Critical couplings of the finite-range well r⁴, from Birman–Schwinger traces

In the continuum in three dimensions, H = −∇² − g v(r) (ħ = 1, mass ½), with v(r) = r⁴ for r < 1 and v = 0 beyond. Bound states with ℓ = 3 appear at couplings g₁ < g₂ < …. Bound the first two from the sums Tₙ = Σⱼ gⱼ⁻ⁿ, then repeat for ℓ = 4 and for ℓ = 5.

Bounds are rounded outwards (lower ones down, upper ones up). Percentages come from the printed numbers.

At zero energy the radial function is r³f, with f″ + 8f′/r = −g v f and f(0) = 1. It joins 1/r⁴ at r = 1 when the Jost function D(g) = f(1) + f′(1)/7 vanishes. In f = Σ(−g)ⁿfₙ, with f₀ = 1, the step from v fₙ to fₙ₊₁ turns r^p into r^(p+2)/((p + 2)(p + 9)). With D = Σ(−g)ⁿdₙ, so that dₙ₊₁ = ∫₀¹ r v fₙ dr/7:

v f₀ = r⁴
f₁ = r⁶/78
d₁ = 1/42 ≈ 0.02380952
v f₁ = r¹⁰/78
f₂ = r¹²/17784
d₂ = 1/6552 ≈ 0.0001526252
v f₂ = r¹⁶/17784
f₃ = r¹⁸/8002800
d₃ = 1/2240784 ≈ 4.462724×10⁻⁷
d₄ = 1/1344470400, d₅ = 1/1250357472000, d₆ ≈ 6.004289×10⁻¹⁶

Decimals are shown rounded, and later steps use unrounded values. D is the determinant Π(1 − g/gⱼ) of a positive kernel, so T₁ = d₁, T₂ = d₁T₁ − 2d₂, and so on by Newton's identities:

T₂ = 1/1764 − 1/3276 = 1/3822 ≈ 0.00026164312
T₃ = 1/160524 − 1/275184 + 1/746928 = 1/254163 ≈ 3.9344830×10⁻⁶
T₄ = 1/10674846 − 1/25041744 + 1/94112928 − 1/336117600 = 71/1156441650 ≈ 6.1395229×10⁻⁸
T₅ ≈ 9.6434383×10⁻¹⁰, T₆ ≈ 1.5166795×10⁻¹¹

Positivity means Tₙ^(−1/n) < g₁ < Tₙ₋₁/Tₙ. By Bonferroni's inequalities, the first zero of D cut off at order n is a lower bound for odd n and an upper one for even n. A validated node count gives 63.561023 < g₁ < 63.561024, and brackets give each printed bound's relative error, from the middle of that interval.

n | Tₙ^(−1/n) | Tₙ₋₁/Tₙ | zero at order n
1 | 42.0 (34%) | none | 42.0 (34%)
2 | 61.8 (2.8%) | 91.0 (43%) | none
3 | 63.34 (0.35%) | 66.5 (4.6%) | 62.4 (1.8%)
4 | 63.528 (0.052%) | 64.09 (0.83%) | 63.649 (0.14%)
5 | 63.5555 (0.0087%) | 63.67 (0.17%) | 63.5568 (0.0066%)
6 | 63.56006 (0.0015%) | 63.583 (0.035%) | 63.56118 (0.00025%)

Four traces also define a 2×2 Ritz problem, (T₁ − gT₂)(T₃ − gT₄) = (T₂ − gT₃)², or g² − 741g + 43225 = 0. Its roots G₁ ≈ 63.832 and G₂ ≈ 677.17 give g₁ ≤ 63.84, 1.9 times closer than T₃/T₄, and g₂ ≤ 678. Taking G₂⁻⁴ ≈ 4.76×10⁻¹² out of T₄ raises that trace's bound from 63.5281 to g₁ ≥ 63.5294, which removes 3.9% of its error. Taking G₁⁻² ≈ 0.00024543 out of T₂ gives g₂ ≥ 248, which is 17% below the node count's g₂ ≈ 300.52.

For ℓ = 4, the divisor is (p + 2)(p + 11) and D = f(1) + f′(1)/9:
v f₀ = r⁴
f₁ = r⁶/90
d₁ = 1/54 ≈ 0.01851852
v f₁ = r¹⁰/90
f₂ = r¹²/22680
d₂ = 1/9720 ≈ 0.0001028807
v f₂ = r¹⁶/22680
f₃ = r¹⁸/11022480
d₃ = 1/3674160 ≈ 2.721711×10⁻⁷
d₄ = 1/2380855680
T₂ = 1/2916 − 1/4860 = 1/7290 ≈ 0.0001371742
T₃ = 1/393660 − 1/524880 + 1/1224720 = 1/688905 ≈ 1.451579×10⁻⁶
T₄ = 1/37200870 − 1/70858800 + 1/198404640 − 1/595213920 = 1/62001450 ≈ 1.612866×10⁻⁸
Then g² − 945g + 76545 = 0, so 88.738 ≤ g₁ ≤ 89.48 and, from T₂, 285 ≤ g₂ ≤ 856.

For ℓ = 5, the divisor is (p + 2)(p + 13) and D = f(1) + f′(1)/11:
v f₀ = r⁴
f₁ = r⁶/102
d₁ = 1/66 ≈ 0.01515152
v f₁ = r¹⁰/102
f₂ = r¹²/28152
d₂ = 1/13464 ≈ 0.00007427213
v f₂ = r¹⁶/28152
f₃ = r¹⁸/14695344
d₃ = 1/5574096 ≈ 1.794013×10⁻⁷
d₄ = 1/3879570816
T₂ = 1/4356 − 1/6732 = 1/12342 ≈ 0.00008102415
T₃ = 1/814572 − 1/888624 + 1/1858032 = 1/1561263 ≈ 6.405071×10⁻⁷
T₄ = 1/103043358 − 1/166172688 + 1/367890336 − 1/969892704 = 91/16933458498 ≈ 5.373976×10⁻⁹
Then g² − 1173g + 124729 = 0, so 116.79 ≤ g₁ ≤ 118.3 and, from T₂, 324 ≤ g₂ ≤ 1055.

In these two cases node counts give g₁ ≈ 88.826 and 116.99, and g₂ ≈ 355.31 and 413.02, so g₂/g₁ goes from 4.73 to 4.00 and 3.53. Bargmann's 1/T₁ now falls short of g₁ by 39% and 44%, and T₂^(−1/2) by 3.9% and 5.0%. Since 118.3 < 248, the first ℓ = 5 level binds before the second ℓ = 3 level.